Band minimum with Rashba spin–orbit coupling, in an oblique lattice with plane group p1

A spin-½ particle in the infinite plane has H = p² + 0.5 p₁σy − 0.5 p₂σx + V, where p₁ and p₂ are the components of −i∇ along ∇x and across it (on the side of ∇y), and

V = −0.5 C₁ − 0.6 C₂ + 0.3 C₃
C₁ = sin x
C₂ = sin y
C₃ = sin(x + y)

The coordinates are the phases bᵢ·r of the cell's reciprocal basis, so ∇² = ∂x² + 0.5∂x∂y + 1.5∂y², with energies in units of ħ²b₁²/2m. Reciprocal vectors G = (h, j) have integer entries, and |G|² = h² + 0.5hj + 1.5j². Bound its least energy E₁ over all Bloch vectors. Γ is the point k = 0.

Bounds are rounded outwards (lower ones down, upper ones up), and squared distances are rounded up. Percentages come from the printed numbers.

Term by term V ≥ −(0.5×1 + 0.6×1 + 0.3×1) = −1.4, and subdividing the cell proves V ≥ v = −1.23. First bound E₀, the least energy of p² + V, whose eigenfunction is positive and so fully symmetric.

function | t = p² | mean square
f₁ = 1 | 0 | 1
f₂ = sin x | 1 | 1/2
f₃ = cos y | 1.5 | 1/2
f₄ = sin y | 1.5 | 1/2
f₅ = cos(x − y) | 2 | 1/2
f₆ = cos(x + y) | 3 | 1/2
f₇ = sin(x + y) | 3 | 1/2
f₈ = cos 2x | 4 | 1/2
f₉ = cos(2x + y) | 6.5 | 1/2

C₁f₁ = f₂
C₂f₁ = f₄
C₃f₁ = f₇
Vf₁ = −0.5 f₂ − 0.6 f₄ + 0.3 f₇
C₁f₂ = (1/2) f₁ − (1/2) f₈
C₂f₂ = (1/2) f₅ − (1/2) f₆
C₃f₂ = (1/2) f₃ − (1/2) f₉
Vf₂ = −0.25 f₁ + 0.15 f₃ − 0.3 f₅ + 0.3 f₆ + 0.25 f₈ − 0.15 f₉

Orthogonal to f₁ and f₂, p² + V ≥ t + v ≥ 1 − 1.23 = −0.23. So E = −0.395 is a lower bound if the Schur complement of p² + V − E on f₁ and f₂ is nonnegative. Each other function lowers that by at most the product of its couplings over t + v − E, which leaves [[a, b], [b, c]], with
a = 0.395 − 0.18/0.665 − 0.045/2.165 ≥ 0.1035
c = 0.6975 − 0.01125/0.665 − 0.045/1.165 − 0.045/2.165 − 0.03125/3.165 − 0.01125/5.665 ≥ 0.6093
b = −0.25
As a > 0 and ac ≥ b², E₀ ≥ −0.395. From above, f₁ + u f₂ has energy (−0.5 u + 0.5 u²)/(1 + 0.5 u²), and u = 0.45 gives E₀ ≤ −0.112. More functions give −0.24453 ≤ E₀ ≤ −0.24452.

Without V the least energy is min [p² − 0.5 |p|] = −0.0625, so E₁ ≥ −1.2925. Multiplying the minimizing spinor plane wave by that eigenfunction gives E₁ ≤ E₀ − 0.0625 ≤ −0.3070. Completing squares, H = (p₁ + 0.25σy)² + (p₂ − 0.25σx)² − 0.125 + V. A gauge field, even a matrix one, can't bring the kinetic energy below that of the spinor's modulus, so this diamagnetic inequality gives E₁ ≥ E₀ − 0.125 ≥ −0.3696. Or give a share s of p² to the spin terms and the rest to V, and add the two parts' least energies. These rows include the best of s = 0.1, 0.2, …, 0.9:

s | spin part ≥ | lattice part ≥ | E₁ ≥
0.2 | −0.3125 | −0.2962 | −0.6087
0.4 | −0.1563 | −0.3717 | −0.5280
0.6 | −0.1042 | −0.4876 | −0.5918

The equal energies at ±k (time reversal) leave 1/2 of the zone, a polygon with corners (3/23, −12/23), (−3/23, 12/23), (14/23, −10/23), (9/23, 10/23) and (9/23, −13/23). Keep 142 spinor waves, and use H ≥ p² − 0.5 |p| − 1.23 on the rest, with |p| ≥ |G| − max |k|, in a Schur complement at energy 0.6, to get a lower matrix. Cut the domain into cells, and let μ be the lower matrix's least eigenvalue at k, which is at most the lowest band there. For any point c, μ − |k − c|² is concave in k, so its least value at the corners bounds the whole cell. With rounded entries, eight triangles give E₁ ≥ −0.4069:

corners | μ there | c | squared distance to c | least difference
(0, 0), (−3/23, 12/23), (9/46, 5/23) | −0.2899, −0.2623, −0.3262 | (−0.03, 0.24) | 0.0837, 0.1151, 0.0492 | −0.3774
(3/23, −12/23), (0, 0), (6/23, −1/23) | −0.2623, −0.2899, −0.3254 | (0.2, −0.24) | 0.1338, 0.1024, 0.0677 | −0.3961
(3/23, −12/23), (14/23, −10/23), (6/23, −1/23) | −0.2623, −0.2570, −0.3254 | (0.26, −0.26) | 0.1366, 0.1370, 0.0705 | −0.3989
(3/23, −12/23), (14/23, −10/23), (9/23, −13/23) | −0.2623, −0.2570, −0.2570 | (0.36, −0.48) | 0.0602, 0.0706, 0.0106 | −0.3276
(9/46, 5/23), (−3/23, 12/23), (9/23, 10/23) | −0.3262, −0.2623, −0.2570 | (0.13, 0.35) | 0.0264, 0.0898, 0.0902 | −0.3526
(6/23, −1/23), (0, 0), (9/23, 10/23) | −0.3254, −0.2899, −0.2570 | (0.2, 0.19) | 0.0784, 0.1132, 0.1499 | −0.4069
(6/23, −1/23), (1/2, 0), (9/23, 10/23) | −0.3254, −0.2885, −0.2570 | (0.31, 0.15) | 0.0634, 0.0556, 0.1399 | −0.3969
(6/23, −1/23), (14/23, −10/23), (1/2, 0) | −0.3254, −0.2570, −0.2885 | (0.39, −0.19) | 0.0395, 0.1110, 0.0767 | −0.3680

Ritz's value at about (0.205, −0.179), found by the bisection below, gives E₁ ≤ −0.332949. The slack is the distance to the best upper bound, as a share of E₀ − E₁ ≈ 0.0884. Now bisect the worst cell repeatedly, each half keeping its parent's bound if that is better. Here the corner values and distances aren't rounded.

method | E₁ ≥ | slack | time
diamagnetic | −0.3696 | 41% | –
sharing, s = 0.4 | −0.5280 | 221% | –
three triangles | −0.6693 | 380% | 59 ms
eight triangles | −0.4048 | 81% | 0.2 s
30 triangles | −0.3436 | 12% | 0.7 s
120 triangles | −0.332960 | 0.012% | 2.9 s

So −0.332960 ≤ E₁ ≤ −0.332949. At Γ the band is at least −0.2899, so the minimum isn't there. The spin terms gain between 1.41 and 1.42 times what they do without V. At other couplings:

spin–orbit terms times | E₀ − E₁ | without V | a near-best k
0.5 | [0.0217, 0.0218] | 0.0156 | (0.07, −0.10)
1 | [0.0884, 0.0885] | 0.0625 | (0.20, −0.18)
1.5 | [0.2064, 0.2066] | 0.1406 | (0.46, −0.25)